Ground-state bootstrap of a soft mode with three components

On the whole of ℝ³, with ħ = 1, H = ½(p_x² + p_y² + p_z²) + V and
  V = 0.5(x² + y² + z²) + (x² + y² + z²)² − (x²y² + x²z² + y²z²) + x − 2x².
Bound the ground energy E₀ on both sides.

Bounds, including derived ones, are rounded outwards (lower ones down, upper ones up). Widths and growth factors come from the printed numbers, and keep two significant digits.

Expanded, V = x⁴ + x²y² + x²z² + y⁴ + y²z² + z⁴ − 1.5x² + 0.5y² + 0.5z² + x. The ground state is invariant under z → −z, y → −y and (y, z) → (z, y). The partial derivatives of V are
  V_x = 4x³ + 2xy² + 2xz² − 3x + 1
  V_y = 2x²y + 4y³ + 2yz² + y
  V_z = 2x²z + 2y²z + 4z³ + z
Stationarity, ⟨[H, O]⟩ = 0, gives
  O = xp_x: ⟨p_x²⟩ = 4⟨x⁴⟩ + 2⟨x²y²⟩ + 2⟨x²z²⟩ − 3⟨x²⟩ + ⟨x⟩
  O = yp_y: ⟨p_y²⟩ = 2⟨x²y²⟩ + 4⟨y⁴⟩ + 2⟨y²z²⟩ + ⟨y²⟩
  O = p_x: 4⟨x³⟩ + 2⟨xy²⟩ + 2⟨xz²⟩ − 3⟨x⟩ + 1 = 0
So E₀ = ⟨ε⟩, with ε = 3x⁴ + 3x²y² + 3x²z² + 3y⁴ + 3y²z² + 3z⁴ − 3x² + y² + z² + 1.5x.

Every state has ⟨O†O⟩ ≥ 0, and the ground state also has ⟨O†[H, O]⟩ ≥ 0, as O cannot lower its energy. For O = ∂_x + W, with a polynomial W, these are ⟨P⟩ ≥ 0 and ⟨N⟩ ≥ 0, where
  P = xV_x + W² − W_x, N = ½V_xx − 2WV_x + 0.5|∇W|², and likewise in the other variables.

From below:
  O = ∂_x + 0.9 + 0.5x − 0.9x² − 0.5y² − 0.5z²: P₁ = 4.81x⁴ + 2.9x²y² + 2.9x²z² + 0.25y⁴ + 0.5y²z² + 0.25z⁴ − 0.9x³ − 0.5xy² − 0.5xz² − 4.37x² − 0.9y² − 0.9z² + 3.7x + 0.31
  O = ∂_y + 1.9y: P₂ = 2x²y² + 4y⁴ + 2y²z² + 4.61y² − 1.9
  O = ∂_z + 1.9z: P₃ = 2x²z² + 2y²z² + 4z⁴ + 4.61z² − 1.9
  ε − 0.5P₁ − 0.5P₂ − 0.5P₃ = 0.595x⁴ + 0.55x²y² + 0.55x²z² + 0.875y⁴ + 0.75y²z² + 0.875z⁴ + 0.45x³ + 0.25xy² + 0.25xz² − 0.815x² − 0.855y² − 0.855z² − 0.35x + 1.745
This equals 1.28 + vᵀGv, where the positive pivots of G's Gaussian elimination show that it is a sum of squares:
  v = (z², y², x², x, 1), G = [0.875, 0.375, 0.275, 0.125, −0.4275; 0.375, 0.875, 0.275, 0.125, −0.4275; 0.275, 0.275, 0.595, 0.225, −0.454; 0.125, 0.125, 0.225, 0.093, −0.175; −0.4275, −0.4275, −0.454, −0.175, 0.465], pivots ≈ 0.88, 0.71, 0.47, 0.0070, 0.019
Hence E₀ ≥ 1.28.

From above:
  O = ∂_x + 2.2x: N₄ = −17.6x⁴ − 8.8x²y² − 8.8x²z² + 19.2x² + y² + z² − 4.4x + 0.92
  O = ∂_y + 2.5y: N₅ = −10x²y² − 20y⁴ − 10y²z² + x² + y² + z² + 3.625
  O = ∂_z + 2.5z: N₆ = −10x²z² − 10y²z² − 20z⁴ + x² + y² + z² + 3.625
  −ε − 0.25N₄ − 0.2N₅ − 0.2N₆ + 0.38V_x = 1.4x⁴ + 1.2x²y² + 1.2x²z² + y⁴ + y²z² + z⁴ + 1.52x³ + 0.76xy² + 0.76xz² − 2.2x² − 1.65y² − 1.65z² − 1.54x − 1.3
This equals −2.74 + vᵀGv:
  v = (z², y², x², x, 1), G = [1, 0.5, 0.6, 0.38, −0.825; 0.5, 1, 0.6, 0.38, −0.825; 0.6, 0.6, 1.4, 0.76, −1.33; 0.38, 0.38, 0.76, 0.46, −0.77; −0.825, −0.825, −1.33, −0.77, 1.44], pivots ≈ 1.0, 0.75, 0.92, 0.041, 0.035
Hence E₀ ≤ 2.74.

Give weight 1 to x, y and z and weight 2 to each momentum. Both conditions, for all O up to a total weight, and stationarity, for products of two such O, form a semidefinite program in the moments. Its least and greatest ⟨H⟩ bound E₀, and its duals are checked exactly. The width between the bounds is relative to the zero-point energy, E₀ − min V ≈ 3.21.

constraints | free moments | lower | upper | width | seconds
⟨V⟩ with position moments only | 9 | −1.5001 | none | — | 0.03
weight 2, without ⟨O†[H, O]⟩ ≥ 0 | 8 | 1.30 | none | — | 0.04
weight 2 (13 operators) | 11 | 1.30 | 2.55 | 0.39 | 0.06
weight 3 (32 operators) | 28 | 1.696 | 1.780 | 0.026 | 0.2
weight 4 (71 operators) | 52 | 1.71073 | 1.7145 | 0.0012 | 0.7
weight 5 (140 operators) | 97 | 1.71088463 | 1.7108925 | 2.5×10⁻⁶ | 3
weight 6 (259 operators) | 158 | 1.71088519 | 1.71088528 | 2.8×10⁻⁸ | 28

Trial states give E₀ ≤ 1.7192 (Hartree product) and E₀ ≤ 1.71088522 (24 oscillator states a variable). The bootstrap's upper bound passes the first at weight 4.

With constraints left out at weight 4, each bound's distance from the opposite end of the best interval, [1.71088519, 1.71088522], grows by the factor in brackets:

restriction | lower | upper
no product of two momenta | 1.71024 (×4.2) | 1.7165 (×1.6)
no O above weight 2 mixes variables | 1.686 (×160) | 1.799 (×24)
no O above weight 2 mixes three variables | 1.71072 (×1.1) | 1.7145 (×1.0)
⟨O†O⟩ only without momenta | 1.39 (×2100) | 1.90 (×52)
no O of weight 4 acts on x | 1.697 (×89) | 1.764 (×15)

The same constraints bound other means. The further columns are uncertified.

mean of | certified at weight 4 | a loose optimum at weight 2, without ⟨O†[H, O]⟩ ≥ 0 | Hartree product state
x | [−0.5218, −0.5148] | −0.20 | −0.51
x² | [0.5598, 0.5623] | 0.61 | 0.56
y² | [0.22409, 0.22431] | 0.26 | 0.22
x²y² | [0.11811, 0.11874] | 0.16 | 0.12
y²z² | [0.04877, 0.04897] | 0.066 | 0.050
x⁴ | [0.6685, 0.6741] | 0.46 | 0.66
p_x² | [0.952, 0.964] | 0.44 | 0.95

O = y + 0.07xy − 0.02x²y − 0.06y³ − 0.03yz² has zero mean, ⟨O[H, O]⟩ ≤ 0.4137 and ⟨O²⟩ ≥ 0.1862, so E₁ − E₀ ≤ 2.222 (diagonalization gives 1.569). The variance of y is at least 0.224, so the dipole sum rule makes its polarizability at least 4 × 0.224² ≥ 0.200. The harmonic approximation min V + ½Σω, with min V ≈ −1.5 and ω ≈ 1.732, 1.732, 3, gives 1.732, which is provably too high.